Handy–Bessis bounds for the well x⁶ + 0.1x⁴ + 0.5x

A particle on the whole line has H = p² + V, with V = x⁶ + 0.1x⁴ + 0.5x and ħ = 2m = 1. Bound the lowest level, E₀.

Bounds, including derived ones, are rounded outwards (lower ones down, upper ones up). Widths come from the printed numbers.

The lowest state has no node, so μₜ = ∫xᵗψ dx are the moments of a positive measure. For a test function h, (H − E)h = R with
  R = −h″ + (x⁶ + 0.1x⁴ + 0.5x − E)h.
At E = E₀, ∫Rψ dx = 0. Taking h = xᵗ gives
  μₜ₊₆ + 0.1μₜ₊₄ + 0.5μₜ₊₁ − Eμₜ − t(t − 1)μₜ₋₂ = 0
With μ₀ = 1, in terms of E, μ₁, μ₂, μ₃, μ₄ and μ₅,
  μ₆ = E − 0.5μ₁ − 0.1μ₄
  μ₇ = Eμ₁ − 0.5μ₂ − 0.1μ₅
  μ₈ = 2 − 0.1E + 0.05μ₁ + Eμ₂ − 0.5μ₃ + 0.01μ₄
  μ₉ = 6μ₁ − 0.1Eμ₁ + 0.05μ₂ + Eμ₃ − 0.5μ₄ + 0.01μ₅

Their Hankel matrix must be positive. For instance,
  μ₄μ₆ − μ₅² = Eμ₄ − 0.5μ₁μ₄ − 0.1μ₄² − μ₅² ≥ 0
Where that fails, some h has R > 0, which the integral above forbids at E₀. At E = 0.6,
  h = x⁴ + x³ − 7x² − 3x + 16
  h″ = 12x² + 6x − 14
  R = x¹⁰ + x⁹ − 6.9x⁸ − 2.9x⁷ + 15.3x⁶ + 0.2x⁵ + 1.5x⁴ − 4.1x³ − 9.3x² + 3.8x + 4.4
R is positive, with minimum 0.44 at x ≈ −0.648. As h > 0 too, the local energy E + R/h exceeds E, and E₀ > 0.6 (Barta).
At E = 1.5,
  h = x⁶ + x⁵ − 13x⁴ − 6x³ + 60x² + 7x − 82
  h″ = 30x⁴ + 20x³ − 156x² − 36x + 120
  R = x¹² + x¹¹ − 12.9x¹⁰ − 5.9x⁹ + 58.7x⁸ + 6.9x⁷ − 77x⁶ − 7.3x⁵ − 21.7x⁴ + 19x³ + 69.5x² − 15.5x + 3
R is positive, with minimum 2.2 at x ≈ 0.108. Here h changes sign at x ≈ −1.49 and 1.59. Kept only where h < 0, so that hR < 0, the test function is a trial state of energy below E, so E₀ < 1.5.
The table has the best bounds found as more moments are used, each with an exactly checked h. Diagonalization guides the search for E. The interval's width is relative to the first excitation energy, E₁ − E₀ ≈ 3.27.

moments up to | matrix size | E₀ | width | seconds
x⁶ | 4 | ≥ −0.3 | — | 0.02
x⁸ | 5 | ≥ −0.3 | — | 0.02
x¹⁰ | 6 | ≥ 0.79 | — | 0.03
x¹² | 7 | [0.99, 1.42] | 0.13 | 0.03
x¹⁴ | 8 | [1.00, 1.185] | 0.057 | 0.04
x¹⁶ | 9 | [1.107, 1.183] | 0.023 | 0.05
x²⁰ | 11 | [1.130, 1.1487] | 0.0057 | 0.07
x²⁴ | 13 | [1.1450, 1.1475] | 7.6×10⁻⁴ | 0.1
x²⁸ | 15 | [1.14553, 1.14578] | 7.6×10⁻⁵ | 0.2
x³² | 17 | [1.145637, 1.145680] | 1.3×10⁻⁵ | 0.2
x⁴⁰ | 21 | [1.14567186, 1.14567257] | 2.2×10⁻⁷ | 0.4

Any positive factor may multiply both the measure and the test function, which changes the recursion. With moments up to x¹⁴, and factors scaled to the diagonalized state's size:

factor | E₀ | width
exp(−0.3x²) | [1.08, 1.22] | 0.043
exp(−x²) | [1.117, 1.21] | 0.028
exp(−2x²) | [1.110, 1.21] | 0.031
exp(−0.2x⁴) | [1.117, 1.24] | 0.038
exp(−0.5x⁴) | ≤ 1.182 | —
exp(−1.3x⁴) | ≤ 1.42 | —

With the factor exp(−x²),
  R = −h″ + 4xh′ + (x⁶ + 0.1x⁴ − 4x² + 0.5x + 2 − E)h
  μₜ₊₆ + 0.1μₜ₊₄ − 4μₜ₊₂ + 0.5μₜ₊₁ + [2(2t + 1) − E]μₜ − t(t − 1)μₜ₋₂ = 0
At E = 1.1,
  h = x⁸ − 6x⁶ + 1.5x⁵ − 4x³ + 26x² − 10.4x + 59
  h′ = 8x⁷ − 36x⁵ + 7.5x⁴ − 12x² + 52x − 10.4
  h″ = 56x⁶ − 180x⁴ + 30x³ − 24x + 52
  R = x¹⁴ − 5.9x¹² + 1.5x¹¹ − 4.6x¹⁰ − 3.35x⁹ + 82.9x⁸ − 19.8x⁷ − 143.05x⁶ + 46.31x⁵ + 79.9x⁴ − 27x³ − 9.8x² + 2.54x + 1.1
R is positive, with minimum 0.50 at x ≈ −0.231. Also h > 0, so E₀ > 1.1.
At E = 1.23,
  h = x⁶ − 0.4x⁵ + x⁴ + 0.8x³ − 6x² + 2.4x − 15
  h′ = 6x⁵ − 2x⁴ + 4x³ + 2.4x² − 12x + 2.4
  h″ = 30x⁴ − 8x³ + 12x² + 4.8x − 12
  R = x¹² − 0.4x¹¹ + 1.1x¹⁰ + 0.76x⁹ − 9.9x⁸ + 4.58x⁷ + 4.97x⁶ − 10.768x⁵ + 9.67x⁴ + 5.616x³ − 3.42x² − 0.852x + 0.45
R is positive, with minimum 0.071 at x ≈ 0.363. Here h changes sign at x ≈ −1.72 and 1.67, so E₀ < 1.23.

moments up to | E₀ with this factor | width | seconds
x⁶ | ≥ −1.5 | — | 0.02
x⁸ | [0.84, 2.5] | 0.51 | 0.03
x¹⁰ | [0.92, 1.37] | 0.14 | 0.03
x¹² | [0.94, 1.21] | 0.083 | 0.03
x¹⁴ | [1.117, 1.21] | 0.028 | 0.04
x¹⁶ | [1.137, 1.172] | 0.011 | 0.05
x²⁰ | [1.1430, 1.1469] | 0.0012 | 0.08
x²⁴ | [1.14552, 1.14591] | 1.2×10⁻⁴ | 0.1
x²⁸ | [1.145655, 1.145697] | 1.3×10⁻⁵ | 0.1
x³² | [1.1456674, 1.1456735] | 1.9×10⁻⁶ | 0.1
x⁴⁰ | [1.14567222, 1.14567232] | 3.1×10⁻⁸ | 0.3

Perturbation theory about the oscillator 4x², whose lowest state is exp(−x²), multiplies that state by 1 + h₁ + h₂ + …, with
  h₁ = (−240x + 717x² − 162x⁴ − 80x⁶)/1920
  h₂ = (−208800x + 466767x² − 253920x³ + 444141x⁴ + 100800x⁵ − 145716x⁶ + 38400x⁷ − 17196x⁸ + 37440x¹⁰ + 6400x¹²)/7372800
Its partial sums, of the terms as rounded, compare with the best bounds on E₀ as follows.

order | energy term | sum | (sum − nearer bound)/(E₁ − E₀)
0 and 1 | 401/320 ≈ 1.2531 | 1.2531 | 0.033
2 | ≈ −0.1266 | 1.1265 | −0.0059
3 | ≈ 0.1744 | 1.3009 | 0.047
4 | ≈ −1.2354 | 0.0655 | −0.33
5 | ≈ 12.2632 | 12.3287 | 3.4
6 | ≈ −172.3463 | −160.0176 | −49

Let E* be the lowest level for V = x⁶ + 0.05x⁴ + 0.5x. With test functions exp(−x²) h,
  R = −h″ + 4xh′ + (x⁶ + 0.05x⁴ − 4x² + 0.5x + 2 − E)h
  μₜ₊₆ + 0.05μₜ₊₄ − 4μₜ₊₂ + 0.5μₜ₊₁ + [2(2t + 1) − E]μₜ − t(t − 1)μₜ₋₂ = 0
  μ₆ = −2 + E − 0.5μ₁ + 4μ₂ − 0.05μ₄
  μ₇ = −6μ₁ + Eμ₁ − 0.5μ₂ + 4μ₃ − 0.05μ₅
  μ₈ = (840 − 20E + 10μ₁ − 4080μ₂ + 400Eμ₂ − 200μ₃ + 1601μ₄)/400
At E = 0.7,
  h = x² − 0.3x + 1.8
  h′ = 2x − 0.3
  h″ = 2
  R = x⁸ − 0.3x⁷ + 1.85x⁶ − 0.015x⁵ − 3.91x⁴ + 1.7x³ + 1.95x² − 0.69x + 0.34
R is positive, with minimum 0.28 at x ≈ 0.160. Also h > 0, so E* > 0.7.
At E = 1.2,
  h = x⁶ − 0.4x⁵ + 0.7x⁴ + 0.8x³ − 5.6x² + 2.2x − 13.5
  h′ = 6x⁵ − 2x⁴ + 2.8x³ + 2.4x² − 11.2x + 2.2
  h″ = 30x⁴ − 8x³ + 8.4x² + 4.8x − 11.2
  R = x¹² − 0.4x¹¹ + 0.75x¹⁰ + 0.78x⁹ − 9.565x⁸ + 4.34x⁷ + 8.02x⁶ − 11.06x⁵ + 3.885x⁴ + 6.64x³ − 2.58x² − 0.99x + 0.4
R is positive, with minimum 0.034 at x ≈ 0.378. Here h changes sign at x ≈ −1.72 and 1.67, so E* < 1.2.
Moments up to x⁴⁰ put E* in [1.13336696, 1.13336707], and E* − E₀ in [−0.01230536, −0.01230515].